Quantum free energy of two oscillators with a biquadratic coupling at T = 1/3

With ħ and Boltzmann's constant 1, H = (p_x² + p_y²)/2 + V on the whole plane, and V = (1/2)x² + y² + x²y². Bound F = −T ln Z, where Z = tr e^(−H/T).

Bounds are rounded outwards (lower ones down, upper ones up), and the gaps between them come from the printed numbers.

Take a Gaussian state centred at 0 with covariances [3/7, 0; 0, 2/7] in position and [2/3, 0; 0, 8/9] in momentum. By Wick, ⟨x²y²⟩ = 6/49, ⟨x²⟩ = 3/7 and ⟨y²⟩ = 2/7, so ⟨H⟩ = 7/9 + 6/49 + 3/14 + 2/7 = 1235/882. The covariances' product has eigenvalues (n + ½)² = 16/63, 2/7, and those Bose occupations give the entropy S = Σ[(n + 1)ln(n + 1) − n ln n] ≈ 0.1772. Any state has ⟨H⟩ − TS ≥ F (Gibbs–Bogoliubov), so F ≤ 1.3412.

Oscillator states |n,m⟩ of frequencies 4/3 and 5/3 have ⟨H⟩ = (9/20)nm + (19/15)n + (199/120)m + 27/20, whose lowest values are 1.350, 2.617, 3.008, 3.883, 4.667, 4.725. By Peierls's inequality their Boltzmann factors sum to at most Z, so all those with n, m ≤ 17 together give F ≤ 1.3402.

From below, V = (1/2)x² + y² + P with P = (xy)² ≥ 0. Dropping P lowers every level, and leaves a harmonic well with floor 0 and ω² = 1, 2. The floor plus Σ T ln(2 sinh(ω/2T)), about 0.48298 + 0.70228, gives F ≥ 1.1852.

Golden–Thompson, tr e^(A+B) ≤ tr e^A e^B, puts F above its classical value: Z ≤ (T/2π) ∫e^(−V/T). The first factor is 0.05305, and interval arithmetic puts the integral at most 1.323, so F ≥ 0.8855.

Jensen's inequality for paths about their centroid (Feynman–Hibbs) smears V with variance 1/(12T) = 1/4 into x²y² + (3/4)x² + (5/4)y² + 7/16. The same formula then bounds Z from below, with an integral of at least 0.27158, so F ≤ 1.4134.

Now keep P, and let Π project on the harmonic well's states of few quanta. The levels of ΠHΠ bound F from above. Replacing P by the smaller PΠ(ΠPΠ)⁻¹ΠP (Bazley–Fox) bounds it from below, and changes only finitely many harmonic levels, so the rest sum exactly. Gaps are relative to the estimated mean energy above V's minimum, Δ ≈ 1.39.
quanta | states | F ≥ | F ≤ | gap/Δ | time
1 | 3 | 1.313 | 1.377 | 4.6% | <0.01 s
2 | 6 | 1.326 | 1.341 | 1.1% | <0.01 s
4 | 15 | 1.3296 | 1.3324 | 0.20% | <0.01 s
6 | 28 | 1.33007 | 1.33055 | 0.035% | <0.01 s
8 | 45 | 1.330148 | 1.330232 | 0.0060% | <0.01 s
12 | 91 | 1.3301655 | 1.3301695 | 0.00029% | 0.02 s
16 | 153 | 1.3301663 | 1.3301666 | 2.2×10⁻⁵% | 0.05 s
With 15 states the first levels lie in [1.340, 1.343], [2.56, 2.59], [2.96, 3.00], [3.71, 3.77], [4.53, 4.63], [4.56, 4.66].

These are the bounds on F over a range of temperatures, with each simple method's parameters chosen anew.
T | harmonic: F ≥ | classical: F ≥ | 153 states | Gaussian: F ≤ | Peierls: F ≤ | Hibbs: F ≤
2/3 | 0.953 | 0.893 | [1.168, 1.169] | 1.193 | 1.189 | 1.186
1/3 | 1.185 | 0.885 | [1.330, 1.331] | 1.342 | 1.341 | 1.414
1/6 | 1.206 | 0.665 | [1.341, 1.342] | 1.352 | 1.350 | 1.751
1/12 | 1.207 | 0.446 | [1.341, 1.342] | 1.352 | 1.350 | 3.019